Lowest level of a decomino with free and repulsive walls

· · · A ·
· · B C ·
· · D E F
G H I J ·

In the union of these 10 unit squares, a particle has the energy ∫|∇ψ|² + ∮αψ², so that ∂ψ/∂n + αψ = 0 on the boundary. Here α = 5 along the right of AC and the top of A; and α = 0 (free, or Neumann) on every other wall. Bound the lowest eigenvalue λ, in the continuum. Which shared edges matter most to the lower bound?

Bounds are rounded outwards (lower ones down, upper ones up). Gaps and losses come from the printed bounds.

A constant ψ gives λ ≤ (5×3)/10 = 3/2. Along a straight run of squares, the energy per unit probability is at least the lowest level of an interval with the same length and end coefficients.

direction | runs | length | α at the ends | level ≥
along x | A | 1 | 0, 5 | 1.7261
along x | BC | 2 | 0, 5 | 0.5104
along x | DEF | 3 | 0, 0 | 0
along x | GHIJ | 4 | 0, 0 | 0
along y | ACEJ | 4 | 0, 5 | 0.1399
along y | BDI | 3 | 0, 0 | 0
along y | F, G, H | 1 | 0, 0 | 0

No square's two runs are cheaper than D's, so slicing gives only λ ≥ 0.

From above, try a piecewise bilinear ψ with these corner values:

 ·  ·  ·  0  0  ·
 ·  ·  8  4  0  ·
 ·  ·  9  8  4  7
20 19 14 11  9  6
20 19 16 12 11  ·

Summed over A to J, ∫|∇ψ|² = (64 + 84 + 192 + 124 + 154 + 60 + 6 + 106 + 88 + 28)/6 = 151 and ∫ψ² = (64 + 1932 + 672 + 4030 + 2380 + 1542 + 13692 + 10456 + 6364 + 4174)/36 = 2517/2. The integral of ψ² is 16/3 where α = 5. So λ ≤ 1066/7551 ≤ 0.1412.

Hersch's method gives each shared edge its own number p, and adds p∫ψ² over that edge to the energy on one side and −p∫ψ² on the other, which changes nothing in total. Each square then separates into intervals with these Robin coefficients at their ends (α at walls), and λ is at least the lowest square's level. The table gives each interval's two coefficients and its ground state, with rounded constants and coordinates measured within the square, and adds up the exact levels, each rounded down.

square | x ends: ground state | y ends: ground state | level ≥
A | (0, 5): cos(1.31x) | (−1.4, 5): sinh(1.28(1−y) + 0.26) | 1.7261 − 1.6291 = 0.0970
B | (0, 0.53): cos(0.670x) | (−0.31, 0): cosh(0.587(1−y)) | 0.4483 − 0.3449 = 0.1034
C | (−0.53, 5): sin(0.842(1−x) + 0.17) | (−0.88, 1.4): sinh(0.781(1−y) + 0.63) | 0.7093 − 0.6103 = 0.0990
D | (0, 0.18): cos(0.412x) | (−0.29, 0.31): sinh(0.264(1−y) + 1.3) | 0.1697 − 0.0695 = 0.1002
E | (−0.18, −0.1): cosh(0.537(1−x) − 0.19) | (−0.21, 0.88): cos(0.628y + 0.32) | −0.2885 + 0.3946 = 0.1061
F | (0.1, 0): cos(0.311(1−x)) | (0, 0): 1 | 0.0967
G | (0, 0.1): cos(0.311x) | (0, 0): 1 | 0.0967
H | (−0.1, 0.23): cos(0.320x + 0.30) | (0, 0): 1 | 0.1025
I | (−0.23, 0.09): cosh(0.410(1−x) + 0.22) | (0, 0.29): cos(0.514y) | −0.1685 + 0.2640 = 0.0955
J | (−0.09, 0): cosh(0.305(1−x)) | (0, 0.21): cos(0.443y) | −0.0928 + 0.1960 = 0.1032

Hence λ ≥ 0.0955, set by I. Subdividing tightens this. Each row below uses the optimal p on its grid for the lower bound, and Rayleigh–Ritz with piecewise biquadratic functions for the upper one. Graded parts grow as 1:3:5:… from both ends.

parts per side | numbers p | functions | lower | upper | gap/upper | time
1 | 11 | 59 | 0.0998 | 0.1227 | 19% | 8 ms
2 equal | 62 | 197 | 0.1092 | 0.1195 | 8.6% | 20 ms
4 graded | 284 | 713 | 0.1148 | 0.1177 | 2.5% | 30 ms
8 graded | 1208 | 2705 | 0.11662 | 0.11739 | 0.66% | 0.1 s
16 graded | 4976 | 10529 | 0.11713 | 0.11733 | 0.17% | 0.5 s

The undivided squares give 0.0998 with optimal p. Here one edge at a time is held at p = 0, a plain Neumann cut, and the others are re-optimized.

edge | size of its best p | λ ≥ | loss
E–F or G–H | 0.10 | 0 | 0.0998
H–I | 0.23 | 0 | 0.0998
C–E | 0.88 | 0.0568 | 0.0430
D–I | 0.30 | 0.0774 | 0.0224
B–C | 0.53 | 0.0786 | 0.0212
B–D | 0.31 | 0.0860 | 0.0138
A–C | 1.40 | 0.0870 | 0.0128
E–J | 0.21 | 0.0888 | 0.0110
D–E | 0.18 | 0.0960 | 0.0038
I–J | 0.09 | 0.0969 | 0.0029

The largest p, 1.40 at A–C, isn't the most needed: its two squares hold 1.7% of the best trial state, and those of E–F hold 12%.